Three-spin clusters in a Heisenberg magnet on a graph of eight sites and nine bonds

Site i has spin sᵢ and spin vector Sᵢ (ħ = 1). Enclose the lowest eigenvalue E₀ of
  (a) H = 2S₁·S₂ + 6S₂·S₃ + 3S₂·S₄ + 2S₃·S₅ + 3S₃·S₆ + 2S₄·S₆ + 3S₄·S₇ + 3S₆·S₈ + 2S₇·S₈, with all spins 1/2
  (b) H = 5S₁·S₂ + 6S₂·S₃ + 4S₂·S₄ + 5S₃·S₅ + 4S₃·S₆ + 4S₄·S₆ + 5S₄·S₇ + 5S₆·S₈ + 6S₇·S₈, with all spins 1/2

Bounds are rounded outwards (lower ones down, upper ones up). Percentages come from the rounded numbers as printed.

(a) Giving each term its own lowest eigenvalue, E₀ ≥ −39/2. On the doublets of three spins ½, the swaps 2Sᵢ·Sⱼ + ½ act as reflections in mirrors 60° apart. So a cluster with couplings u, v, w has the levels −(u + v + w)/4 ± R/2, with R² = u² + v² + w² − uv − uw − vw, and a quartet at (u + v + w)/4. Split H into these parts:
  2S₁·S₂ + 2S₂·S₃ has R² = 4 + 4 − 4 = 4, minimum −2
  2S₂·S₃ + 2S₃·S₅ has R² = 4, minimum −2
  2S₂·S₃ + 2S₃·S₆ has R² = 4, minimum −2
  S₂·S₄ + S₄·S₆ has R² = 1 + 1 − 1 = 1, minimum −1
  2S₂·S₄ + 2S₄·S₇ has R² = 4, minimum −2
  S₃·S₆ + S₆·S₈ has R² = 1, minimum −1
  S₄·S₆ + S₄·S₇ has R² = 1, minimum −1
  2S₆·S₈ + 2S₇·S₈ has R² = 4, minimum −2
The shared terms add up: 2 + 2 + 2 = 6 for S₂·S₃; 2 + 1 = 3 for S₃·S₆, S₄·S₇; 1 + 2 = 3 for S₂·S₄, S₆·S₈; 1 + 1 = 2 for S₄·S₆. So E₀ ≥ −13.

For an upper bound, take −a + 2b + c + d, where a = (1,2)(3,5)(4,7)(6,8), b = (1,5)(2,3)(4,7)(6,8), c = (1,5)(2,4)(3,6)(7,8), d = (1,5)(2,3)(4,6)(7,8) are products of singlets (↑↓ − ↓↑)/√2. Between two of them, Sᵢ·Sⱼ is −3/4 or 3/4 times the overlap if their bonds link i to j in an odd or even number of steps, and otherwise 0. So
  ⟨a|H|a⟩ = (3/4)(−2 − 2 − 3 − 3) = −15/2
  ⟨a|b⟩ = −1/2, ⟨a|H|b⟩ = (−3/8)(−2 − 6 − 2 − 3 − 3) = 6
  ⟨a|c⟩ = −1/8, ⟨a|H|c⟩ = (−3/32)(−2 − 6 − 3 − 2 − 3 − 2 − 3 − 3 − 2) = 39/16
  ⟨a|d⟩ = −1/4, ⟨a|H|d⟩ = (−3/16)(−2 − 6 − 2 − 2 − 3 − 3 − 2) = 15/4
  ⟨b|H|b⟩ = (3/4)(−6 − 3 − 3) = −9
  ⟨b|c⟩ = 1/4, ⟨b|H|c⟩ = (3/16)(−6 − 3 − 3 − 2 − 3 − 3 − 2) = −33/8
  ⟨b|d⟩ = 1/2, ⟨b|H|d⟩ = (3/8)(−6 − 2 − 3 − 3 − 2) = −6
  ⟨c|H|c⟩ = (3/4)(−3 − 3 − 2) = −6
  ⟨c|d⟩ = 1/2, ⟨c|H|d⟩ = (3/8)(−6 − 3 − 3 − 2 − 2) = −6
  ⟨d|H|d⟩ = (3/4)(−6 − 2 − 2) = −15/2
and ⟨H⟩ = [−15/2 − 4·6 − 2·(39/16) − 2·(15/4) + 4·(−9) + 4·(−33/8) + 4·(−6) − 6 + 2·(−6) − 15/2]/[1 − 4·(−1/2) − 2·(−1/8) − 2·(−1/4) + 4 + 4·(1/4) + 4·(1/2) + 1 + 2·(1/2) + 1] = −1167/110 ≤ −10.6090.

Hence −13 ≤ E₀ ≤ −10.6090, a gap of 23% of the trial energy's depth below the spectrum's mean (at 0). Numerically (uncertified) E₀ ≈ −11.0115, so the lower bound has 83% of the slack.

(b) Term by term, E₀ ≥ −33. Split H into these parts:
  5S₁·S₂ + 5S₂·S₃ has R² = 25 + 25 − 25 = 25, minimum −5
  S₂·S₃ + S₃·S₅ has R² = 1, minimum −1
  2S₂·S₄ + 2S₄·S₆ has R² = 4, minimum −2
  2S₂·S₄ + 2S₄·S₇ has R² = 4, minimum −2
  4S₃·S₅ + 4S₃·S₆ has R² = 16 + 16 − 16 = 16, minimum −4
  2S₄·S₆ + 2S₄·S₇ has R² = 4, minimum −2
  S₄·S₇ + S₇·S₈ has R² = 1, minimum −1
  5S₆·S₈ + 5S₇·S₈ has R² = 25, minimum −5
Here 5 + 1 = 6 for S₂·S₃; 1 + 4 = 5 for S₃·S₅; 2 + 2 = 4 for S₂·S₄, S₄·S₆; 2 + 2 + 1 = 5 for S₄·S₇; 1 + 5 = 6 for S₇·S₈. So E₀ ≥ −22.

For an upper bound, take 2a + 2b − c − d, where a = (1,2)(3,5)(4,6)(7,8), b = (1,2)(3,5)(4,7)(6,8), c = (1,5)(2,4)(3,6)(7,8), d = (1,6)(2,3)(4,5)(7,8). So
  ⟨a|H|a⟩ = (3/4)(−5 − 5 − 4 − 6) = −15
  ⟨a|b⟩ = 1/2, ⟨a|H|b⟩ = (3/8)(−5 − 5 − 4 − 5 − 5 − 6) = −45/4
  ⟨a|c⟩ = −1/4, ⟨a|H|c⟩ = (−3/16)(−5 − 6 − 4 − 5 − 4 − 4 − 6) = 51/8
  ⟨a|d⟩ = −1/4, ⟨a|H|d⟩ = (−3/16)(−5 − 6 − 4 − 5 − 4 − 4 − 6) = 51/8
  ⟨b|H|b⟩ = (3/4)(−5 − 5 − 5 − 5) = −15
  ⟨b|c⟩ = −1/8, ⟨b|H|c⟩ = (−3/32)(−5 − 6 − 4 − 5 − 4 − 4 − 5 − 5 − 6) = 33/8
  ⟨b|d⟩ = −1/8, ⟨b|H|d⟩ = (−3/32)(−5 − 6 − 4 − 5 − 4 − 4 − 5 − 5 − 6) = 33/8
  ⟨c|H|c⟩ = (3/4)(−4 − 4 − 6) = −21/2
  ⟨c|d⟩ = 1/4, ⟨c|H|d⟩ = (3/16)(−5 − 6 − 4 − 5 − 4 − 4 − 6) = −51/8
  ⟨d|H|d⟩ = (3/4)(−6 − 6) = −9
and ⟨H⟩ = [4·(−15) + 8·(−45/4) − 4·(51/8) − 4·(51/8) + 4·(−15) − 4·(33/8) − 4·(33/8) − 21/2 + 2·(−51/8) − 9]/[4 + 8·(1/2) − 4·(−1/4) − 4·(−1/4) + 4 − 4·(−1/8) − 4·(−1/8) + 1 + 2·(1/4) + 1] = −261/14 ≤ −18.6428.

Hence −22 ≤ E₀ ≤ −18.6428, a gap of 18% of the trial energy's depth below the spectrum's mean (at 0). Numerically E₀ ≈ −19.1853, so the lower bound has 84% of the slack.